Testing six moments of two qubits

X, Y, Z are Pauli matrices. Does any state have these means?
  (a) ⟨X₁⟩ = −0.8, ⟨X₂⟩ = 0.8, ⟨Z₁⟩ = 0, ⟨X₁X₂⟩ = −1, ⟨Y₁Y₂⟩ = 0.8, ⟨Z₁X₂⟩ = 0
  (b) ⟨X₁⟩ = −0.8, ⟨X₂⟩ = 0.8, ⟨Z₁⟩ = 0, ⟨X₁X₂⟩ = −1, ⟨Y₁Y₂⟩ = −0.6, ⟨Z₁X₂⟩ = 0
  (c) ⟨X₁⟩ = 1, ⟨X₂⟩ = 0, ⟨Z₁⟩ = 0.1, ⟨X₁X₂⟩ = 0, ⟨Y₁Y₂⟩ = 0.6, ⟨Z₁X₂⟩ = −0.6
  (d) ⟨X₁⟩ = 0, ⟨X₂⟩ = −0.6, ⟨Z₁⟩ = 0.6, ⟨X₁X₂⟩ = 0, ⟨Y₁Y₂⟩ = 1, ⟨Z₁X₂⟩ = −1

(a) For A = x₁·X₁ + x₂·Z₁Z₂ + x₃·iY₂ + x₄·iZ₁Y₂ + x₅·Y₁Y₂ with real x, every state has ⟨A†A⟩ = xᵀMx ≥ 0. Here Mᵢⱼ is the real part of ⟨Oᵢ†Oⱼ⟩, for the operators O in A:
  M₁₁ = 1; M₁₂ = 0; M₁₃ = 0; M₁₄ = ⟨Y₁Y₂⟩; M₁₅ = 0
  M₂₂ = 1; M₂₃ = ⟨Z₁X₂⟩; M₂₄ = ⟨X₂⟩; M₂₅ = −⟨X₁X₂⟩
  M₃₃ = 1; M₃₄ = ⟨Z₁⟩; M₃₅ = 0
  M₄₄ = 1; M₄₅ = −⟨X₁⟩
  M₅₅ = 1
With the given numbers, M = [[1, 0, 0, 0.8, 0], [0, 1, 0, 0.8, 1], [0, 0, 1, 0, 0], [0.8, 0.8, 0, 1, 0.8], [0, 1, 0, 0.8, 1]]. No principal 2 × 2 minor is negative. Completing squares,
  5xᵀMx = 5x₃² + (1/5)(5x₁ + 4x₄)² + (1/5)(5x₂ + 4x₄ + 5x₅)² − (7/5)x₄².

The squared forms are independent, so a negative coefficient makes xᵀMx negative for some x, and no state has these means. For example, A = X₁ + Z₁Z₂ − 2iZ₁Y₂ + Y₁Y₂ demands 7 − 4⟨Y₁Y₂⟩ − 4⟨X₂⟩ − 2⟨X₁X₂⟩ + 4⟨X₁⟩ ≥ 0, but 7 − 4·0.8 − 4·0.8 − 2·(−1) + 4·(−0.8) = −0.6.

(b) With the given numbers, M = [[1, 0, 0, −0.6, 0], [0, 1, 0, 0.8, 1], [0, 0, 1, 0, 0], [−0.6, 0.8, 0, 1, 0.8], [0, 1, 0, 0.8, 1]]. Completing squares,
  5xᵀMx = 5x₃² + (1/5)(5x₁ − 3x₄)² + (1/5)(5x₂ + 4x₄ + 5x₅)².

No square has a negative coefficient, which proves nothing by itself. But the means are those of |↑↑⟩ + 2|↑↓⟩ − 2|↓↑⟩ − |↓↓⟩ (with Z = 1 on ↑), of squared norm 10.

(c) With the given numbers, M = [[1, 0, 0, 0.6, 0], [0, 1, −0.6, 0, 0], [0, −0.6, 1, 0.1, 0], [0.6, 0, 0.1, 1, −1], [0, 0, 0, −1, 1]]. Completing squares,
  10xᵀMx = 10(−x₄ + x₅)² + (2/5)(5x₁ + 3x₄)² + (2/5)(5x₂ − 3x₃)² + (1/160)(32x₃ + 5x₄)² − (601/160)x₄².

No state has these means: A = X₁ − iZ₁Y₂ − Y₁Y₂ demands 3 − 2⟨Y₁Y₂⟩ − 2⟨X₁⟩ ≥ 0, but 3 − 2·0.6 − 2 = −0.2.

(d) With the given numbers, M = [[1, 0, 0, 1, 0], [0, 1, −1, −0.6, 0], [0, −1, 1, 0.6, 0], [1, −0.6, 0.6, 1, 0], [0, 0, 0, 0, 1]]. Completing squares,
  5xᵀMx = 5x₅² + 5(x₁ + x₄)² + (1/5)(5x₂ − 5x₃ − 3x₄)² − (9/5)x₄².

No state has these means: A = 2X₁ − Z₁Z₂ + iY₂ − 2iZ₁Y₂ demands 10 − 8⟨Y₁Y₂⟩ − 2⟨Z₁X₂⟩ + 4⟨X₂⟩ − 4⟨Z₁⟩ ≥ 0, but 10 − 8 − 2·(−1) + 4·(−0.6) − 4·0.6 = −0.8.